Whole electrons as constraints: SbH₂⁻ as the Sb–H1 bond stretches, (8e, 6o)

The model geometry is C2v, with these bond lengths in Å: each Sb–H 1.74. Angle: H1–Sb–H2 90°. From there Sb–H1 is set to r = 1.74, 3.5, 4.4 and 5.6 Å, the pieces moving rigidly. At each point H is the Coulomb Hamiltonian of 8 electrons in the 6 active orbitals of a ¹A′ CASSCF/def2-SVP (core potential on Sb) solution, with 9 inner orbitals (6 a′, 3 a″) kept full. This finite model is defined by its integrals in double precision, and its lower bounds say nothing about the continuum.

The active orbitals are rotated to diagonalize their Löwdin population on one side of the bond, A (Sb and H2), assigned to A if that exceeds ½, and made natural within each side. At 5.6 Å, A has orbitals 1, 2, 3, 4 and 5 of these (Cs labels):
1 (a″): Sb 5pπ
2 (a′): Sb 5s
3 (a′): σ(Sb–H2); H2 1s 52%, Sb 5p 47%
4 (a′): Sb 5p
5 (a′): σ*(Sb–H2); Sb 5p 50%, H2 1s 42%
6 (a′): H1 1s

E(r) is H's lowest singlet eigenvalue, in millihartree (mEh) from −240.430 hartree, and the stretching energy is E(5.6 Å) − E(1.74 Å). Do the density-matrix lower bounds share out fractions of an electron, and what does it buy to forbid that?

Energy bounds are rounded outwards (lower ones down, upper ones up). The gaps and percentages that follow come from the printed numbers, and are rounded up where marked ≤.

⟨H⟩ is linear in the one- and two-electron density matrices (the moments), so its minimum under conditions that every state obeys is a lower bound, here certified in interval arithmetic. The minimizing moments are called the optimum. With annihilators a, occupations n = a†a and their total N, ⟨B†B⟩ ≥ 0 for any linear combination B of monomials aa (D), a†a† (Q) or a†a (G). For aaa (T1) or a†aa (T2), the three-electron terms cancel in ⟨B†B + BB†⟩ ≥ 0. The moments are spin-invariant, and obey the sum rules ⟨X(N − 8)⟩ = ⟨XS_z⟩ = 0 for X = 1 or a†a.

A count K, meaning a sum of occupations with integer coefficients, has integer eigenvalues, so ⟨(K − j)(K − j − 1)⟩ ≥ 0 for every whole j. This cut is linear in the moments. It says that if ⟨K⟩ has the fractional part f, then K's variance is at least f(1 − f), where G only asks for 0.

Full CI gives a numerically exact trial state Ψ, and a stretching energy of 95.858 mEh. Each lower bound below is followed by its gap to the trial energy, as a share of that. N_A counts the active electrons on A, and is listed by its mean and variance (rounded and uncertified).
r | E ≤ | N_A in Ψ | E ≥ by DQG | its N_A | E ≥ by DQG+T1+T2 | its N_A
1.74 Å | 0.151 | 6.889, 0.375 | −0.677 (0.86%) | 6.889, 0.374 | 0.147 (0.0042%) | 6.889, 0.375
3.5 Å | 83.377 | 6.883, 0.117 | 81.811 (1.6%) | 6.880, 0.119 | 83.369 (0.0083%) | 6.883, 0.117
4.4 Å | 93.992 | 6.977, 0.024 | 92.707 (1.3%) | 6.974, 0.027 | 93.988 (0.0042%) | 6.977, 0.024
5.6 Å | 96.009 | 6.999, 0.001 | 94.999 (1.1%) | 6.998, 0.002 | 96.008 (≤ 0.0011%) | 6.999, 0.001
At 5.6 Å neither optimum clearly breaks the cut for N_A, but other counts can still be too sharp.

At 5.6 Å, Ψ has the leading weights |222101⟩ 0.979, |220121⟩ 0.017, |222002⟩ 0.0011, |221111⟩ 0.00089 (digits are occupations), and the mean occupations 2.00, 2.00, 1.96, 1.00, 0.04, 1.00. The DQG optimum has 2.00, 2.00, 1.96, 1.00, 0.04, 1.00. A search over coefficients 0 and ±1 now adds, at first one at a time, cuts that are violated by over 0.001 (n with no arrow counts both spins). Each line describes the optimum under the cuts above it, only the first few are shown, and a sum marked ≈ was taken before rounding. From DQG, each line's cut is the best of up to six tried.

From DQG, where E ≥ 94.999:
K = n₂↑ + n₃↑ + n₄↑ + n₅↓ + n₆↑ − n₂↓ − n₃↓ − n₄↓ − n₅↑ has the mean 0.5011 and the variance 0.2441, below 0.5011×0.4989 = 0.2500 (in Ψ, 0.5006 and 0.2545). Imposing ⟨K(K − 1)⟩ ≥ 0 gives E ≥ 95.015, with 1.6% of the gap closed.
K = n₁↑ + n₄ + n₆ has the mean 3.0041 and the variance 0.0023, below 0.0041×0.9959 = 0.0041 (in Ψ, 2.9998 and 0.0003). Imposing ⟨(K − 3)(K − 4)⟩ ≥ 0 gives E ≥ 95.075, with 7.5% of the gap closed so far.
K = n₃↑ + n₆↑ − n₃↓ has the mean 0.5010 and the variance 0.2485, below 0.5010×0.4990 = 0.2500 (in Ψ, 0.5006 and 0.2503). Imposing ⟨K(K − 1)⟩ ≥ 0 gives E ≥ 95.115, with 11% of the gap closed so far.
K = n₁↑ + n₂↑ + n₃↑ + n₄↑ + n₅↓ + n₆↑ − n₁↓ − n₂↓ − n₃↓ − n₄↓ − n₅↑ has the mean 0.5011 and the variance 0.2488, below 0.5011×0.4989 = 0.2500 (in Ψ, 0.5006 and 0.2545). Imposing ⟨K(K − 1)⟩ ≥ 0 gives E ≥ 95.125, with 12% of the gap closed so far.

At 3.5 Å, the orbitals are 1 [Sb 5pπ, a″], 2 [Sb 5s, a′], 3 [σ(Sb–H2), a′], 4 [Sb 5p, a′], 5 [σ*(Sb–H2), a′] and 6 [H1 1s, a′], with the first 5 on A. Ψ has the leading weights |222101⟩ 0.852, |222002⟩ 0.119, |220121⟩ 0.015, |222200⟩ 0.0067, and the mean occupations 2.00, 2.00, 1.96, 0.89, 0.04, 1.12. The DQG optimum has 2.00, 1.99, 1.96, 0.89, 0.04, 1.12.

From DQG, where E ≥ 81.811:
K = n₁↑ + n₂↓ + n₄↓ + n₆ has the mean 3.5593 and the variance 0.2454, below 0.5593×0.4407 = 0.2465 (in Ψ, 3.5577 and 0.2476). Imposing ⟨(K − 3)(K − 4)⟩ ≥ 0 gives E ≥ 81.862, with 3.3% of the gap closed.
K = n₁↓ + n₂↓ + n₃↑ + n₅↑ has the mean 2.9955 and the variance 0.0031, below 0.9955×0.0045 = 0.0045 (in Ψ, 2.9983 and 0.0024). Imposing ⟨(K − 2)(K − 3)⟩ ≥ 0 gives E ≥ 81.940, with 8.2% of the gap closed so far.

The lower bounds after up to 6 such cuts each, with the share of each gap that the cut for N_A alone closes, and that all of them close (– if the search found none violated by over 0.001 at the start, or there was no gap):
r | DQG and cuts | N_A alone | all cuts | DQG+T1+T2 and cuts | N_A alone | all cuts
1.74 Å | −0.677 (0.86%) | – | – | 0.147 (0.0042%) | – | –
3.5 Å | 81.940 (1.5%) | – | 8.2% | 83.369 (0.0083%) | – | –
4.4 Å | 92.788 (1.3%) | – | 6.3% | 93.988 (0.0042%) | – | –
5.6 Å | 95.125 (0.92%) | – | 12% | 96.008 (≤ 0.0011%) | – | –

At 5.6 Å, DQG with cuts (1.9 s, the whole search included) is still looser than DQG+T1+T2 without (0.8 s). In this orbital space the stretching energy is at least 94.999 − 0.151 = 94.848 mEh by DQG, and at least 96.008 − 0.151 = 95.857 by DQG+T1+T2.